Casimir bounds for Cr₁₁Ni as a ring of 12

Sites 1…11 are Cr³⁺ (s = 3/2); site 12 is Ni²⁺ (s = 1). H = Σ J Sᵢ·Sⱼ over 12 bonds (model values, cm⁻¹):
J = 48 on 1–12, 11–12
J = 12 on 1–2, 2–3, 3–4, 4–5, 5–6, 6–7, 7–8, 8–9, 9–10, 10–11
Bound E₀, the lowest of its 1.3×10⁷ energies, by splitting H into solvable pieces.

Bounds, including those in the coupled state's steps, are rounded outwards (lower ones down, upper ones up). Gaps, the slack and its shares come from the printed numbers.

If H is a sum of pieces, E₀ is at least the sum of their lowest eigenvalues. S(A) sums the spins on the sites A, so S(A)² = Σ s(s+1) + 2Σ Sᵢ·Sⱼ. Two such spins of sizes a and b, coupled to c (written a ⊗ b → c), have S(A)·S(B) = [c(c+1) − a(a+1) − b(b+1)]/2. Images are under (1 11)(2 10)(3 9)(4 8)(5 7).

Minimizing each bond, E₀ ≥ −10×12×(3/2)×(3/2 + 1) − 2×48×1×(3/2 + 1) = −690. That would need S₂·S(1,3) = −2×3.75 = −7.5, below its minimum −6.

A star is a site with some of its neighbours. A linear program shares the couplings among stars:
  12 S₂·S(1,3) ≥ −12×(3/2)×(3 + 1) = −72; likewise S₁₀·S(9,11)
  12 S₄·S(3,5) ≥ −12×(3/2)×(3 + 1) = −72; likewise S₈·S(7,9)
  12 S₆·S(5,7) ≥ −12×(3/2)×(3 + 1) = −72
  48 S₁₂·S(1,11) ≥ −48×1×(3 + 1) = −192
So E₀ ≥ −2×72 − 2×72 − 72 − 192 = −552.

Any state's mean energy bounds E₀ from above. A collinear state with 2, 4, 6, 8, 10, 12 down satisfies every bond and gives −2×72 − 10×27 = −414. In a coupled state Sᵢ acts as gᵢS(A) (projection theorem), with g = 1 at first. Joining A to B adds the energy K times the product S(A)·S(B), where K = Σ J gᵢgⱼ over the bonds between them:
  Align S(1,11) to 3: g = 1/2.
  Align S(3,5) to 3: g = 1/2.
  Align S(6,8) to 3: g = 1/2.
  S(1,11) with S₁₂, 3 ⊗ 1 → 2: product (6 − 12 − 2)/2 = −4, K = 2×48×(1/2) = 48, energy −192; g scales by (12 − 4)/6 = 4/3 and −1/3.
  S(3,5) with S₄, 3 ⊗ 3/2 → 3/2: product (3.75 − 12 − 3.75)/2 = −6, K = 2×12×(1/2) = 12, energy −72; g scales by (12 − 6)/3.75 = 8/5 and −3/5.
  S(1,11,12) with S(3,4,5), 2 ⊗ 3/2 → 7/2: product (15.75 − 6 − 3.75)/2 = 3, K = 0, energy 0; g scales by (6 + 3)/15.75 = 4/7 and 3/7.
  S(1,3,4,5,11,12) with S₂, 7/2 ⊗ 3/2 → 2: product (6 − 15.75 − 3.75)/2 = −6.75, K = 12×(8/21) + 12×(12/35) = 304/35, energy −2052/35; g scales by (15.75 − 6.75)/6 = 3/2 and −1/2.
  S(1…5,11,12) with S₉, 2 ⊗ 3/2 → 7/2: product (15.75 − 6 − 3.75)/2 = 3, K = 0, energy 0; g scales by (6 + 3)/15.75 = 4/7 and 3/7.
  S(1…5,9,11,12) with S₁₀, 7/2 ⊗ 3/2 → 2: product (6 − 15.75 − 3.75)/2 = −6.75, K = 12×(3/7) + 12×(16/49) = 444/49, energy −2997/49; g scales by (15.75 − 6.75)/6 = 3/2 and −1/2.
  S(1…5,9,10,11,12) with S₇, 2 ⊗ 3/2 → 7/2: product (15.75 − 6 − 3.75)/2 = 3, K = 0, energy 0; g scales by (6 + 3)/15.75 = 4/7 and 3/7.
  S(1…5,7,9,10,11,12) with S(6,8), 7/2 ⊗ 3 → 1/2: product (0.75 − 15.75 − 12)/2 = −13.5, K = 12×(432/1715)×(1/2) + 2×12×(3/7)×(1/2) + 12×(18/49)×(1/2) > 8.8583, energy < −119.58.
So E₀ ≤ −192 − 72 − 2052/35 − 2997/49 − 119.58 < −503.37, with S = 1/2.

method | certified E₀ | relative gap to −527.99
12 bonds | ≥ −690.00 | 31%
+ 12 stars | ≥ −552.00 | 4.5%
+ mixtures of S(A)², S(B)², S(A)·S(B) on pairs, ≤ 6 connected sites, stars or bicliques (0.3 s) | ≥ −552.00 | 4.5%
SDP, ⟨O†O⟩ ≥ 0 for O linear in the spins (36 moments, <0.1 s) | ≥ −712.91 | 35%
SDP, O quadratic (1167 moments, 4 s) | ≥ −531.61 | 0.69%
collinear | ≤ −414.00 | 22%
coupled | ≤ −503.37 | 4.7%
matrix-product state (80 multiplets kept, S = 1/2, 2 s) | ≤ −527.99 | 0

Uncertified ⟨Sᵢ·Sⱼ⟩, averaged over images, in the matrix-product state (coupled state in brackets): −2.76 (−2.39) on 1–2, −1.97 (−2.00) on 1–12, −2.83 (−2.60) on 2–3, −2.85 (−2.74) on 3–4, −2.83 (−2.95) on 4–5, −2.84 (−2.30) on 5–6. The last split's slack, −527.99 + 552 = 24.01, divides among its pieces by how far their means in that state (from unrounded correlations) exceed their minima:
piece | mean | minimum | share with images
12 S₂·S(1,3) | −67.0 | −72 | 42%
12 S₄·S(3,5) | −68.2 | −72 | 32%
12 S₆·S(5,7) | −68.2 | −72 | 16%
48 S₁₂·S(1,11) | −189.3 | −192 | 11%
Rounding makes the shares total 101%.